Grand potential of free fermions on the square lattice with two types of bond at T = 1

The infinite square lattice has sites A and B in each cell (r₁,r₂). With a bare letter meaning cell 0, the bonds of type 1 are the translates of A–A(0,1), A–B and B–B(0,1); those of type 2 are the translates of A–B(−1,0). Spinless fermions hop with the one-particle matrix h, whose elements are −3 on type 1 and −1 on type 2, at zero chemical potential. With Boltzmann's constant 1, bound W = −T ln 2 − Ω, where Ω is the grand potential per site.

Bounds are rounded outwards (lower ones down, upper ones up), and the gaps between them come from the printed numbers.

Over h's eigenvalues ε, Ω = ⟨ε⟩/2 − T⟨ln 2cosh(ε/2T)⟩. So W is the mean of g(x) = ln cosh((1/2)√x) over the spectrum of x = h². As a sum of T ln(1 + x/ν²) over Matsubara frequencies ν, g has derivatives of alternating sign. The largest absolute row sum of h is 10, so x ≤ 100.

Summing the squares in a row of hᵏ gives the diagonal of h²ᵏ.
h²: 3×3² + 1² = 28; h⁴: 28² + 2×18² + 2×9² + 2×6² + 2×3² = 1684; h⁶: 195² + 2×171² + 2×81² + 73² + 8×27² + 9² + 3² = 120880; h⁸: 1684² + 2×1368² + 2×864² + 2×552² + 2×384² + 2×324² + 4×162² + 4×108² + 2×81² + 2×36² + 2×9² = 9353476.

For k = 0, 1, …, the moments mₖ = ⟨xᵏ⟩ begin 1, 28, 1684, 120880, 9353476, 757562608, 63371523664, 5432220966592. The means of (100 − x)xᵏ begin 72, 1116, 47520, 2734524, 177784992, 12384737136.

A Gauss, Radau or Lobatto rule replaces the spectrum by a few weighted nodes with the same moments up to order K, fixing none, one or both ends of x's range as nodes. The others are the roots of a polynomial that is orthogonal under the weight which vanishes at those ends. The rule integrates a Hermite interpolant of g, whose remainder has one sign, so rules with a node at 0 give lower bounds and the others upper bounds.
K = 1: Lobatto gives (18/25) g(0) + (7/25) g(100), so W ≥ 1.205.
   Gauss gives g(28), so W ≤ 1.958.
K = 2: Radau gives (225/421) g(0) + (196/421) g(421/7), so W ≥ 1.482.
   Radau gives (144/169) g(31/2) + (25/169) g(100) ≈ 1.1032 + 0.6371, so W ≤ 1.741.
K = 3: Lobatto gives 0.4579 g(0) + 0.45645 g(1320/31) + 0.08564 g(100) ≈ 0 + 1.1735 + 0.3688, so W ≥ 1.542.
   Gauss, from the roots of 25x² − 2048x + 15244, gives 0.6983 g(8.280) + 0.30171 g(73.640) ≈ 0.5589 + 1.0855, so W ≤ 1.645.
K = 4: Radau, from the roots of 3811x² − 405107x + 7911661, gives 0.3775 g(0) + 0.40422 g(25.784) + 0.21831 g(80.515) ≈ 0 + 0.7486 + 0.8282, so W ≥ 1.576.
   Radau, from the roots of 73x² − 4826x + 26623, gives 0.63267 g(6.075) + 0.31468 g(60.03) + 0.052649 g(100) ≈ 0.393 + 1.001 + 0.227, so W ≤ 1.621.
K = 5: Lobatto, from the roots of 612329x² − 52826752x + 749013359, gives 0.3214 g(0) + 0.38826 g(17.887) + 0.25242 g(68.384) + 0.03794 g(100) ≈ 0 + 0.5575 + 0.8688 + 0.1634, so W ≥ 1.589.
   Gauss, from the roots of 36869x³ − 5018028x² + 166560171x − 670050356, gives 0.5758 g(4.653) + 0.2750 g(45.38) + 0.1492 g(86.07) ≈ 0.285 + 0.736 + 0.589, so W ≤ 1.610.

Gaps are relative to the last row's midpoint, W ≈ 1.60, and some odd K are skipped.
K | W ≥ | W ≤ | gap/W
6 | 1.5960 | 1.6052 | 0.58%
7 | 1.5983 | 1.6028 | 0.28%
8 | 1.5996 | 1.6018 | 0.14%
10 | 1.60040 | 1.60091 | 0.032%
12 | 1.60059 | 1.60072 | 0.0081%
14 | 1.600640 | 1.600672 | 0.0020%
16 | 1.6006515 | 1.6006596 | 0.00051%
18 | 1.6006543 | 1.6006565 | 0.00014%
19 | 1.6006548 | 1.6006560 | 7.5×10⁻⁵%
These rules and 20 exact moments took 0.1 s. The high-temperature series begins with about 3.500 − 8.771 + 41.97 − 246.5 ≈ −209.8, with growing terms. Over a range of T, K = 8 gives:
T | W ≥ | W ≤
4 | 0.768204 | 0.768205
2 | 1.211208 | 1.211229
1 | 1.5996 | 1.6018
1/2 | 1.853 | 1.874
1/4 | 1.989 | 2.039

Now reverse the hopping's sign on the B–B(0,1) bonds.
h²: 3×3² + 1² = 28; h⁴: 28² + 2×9² + 2×3² = 964; h⁶: 2×111² + 87² + 37² + 4×27² + 7×9² + 3² = 37072.
The moments become 1, 28, 964, 37072, 1518724, 64752688, …, first differing at m₂. With the same K for both models, it takes K = 2 to prove that this lowers Ω, by W ≥ 1.824 against the old bound, W ≤ 1.741.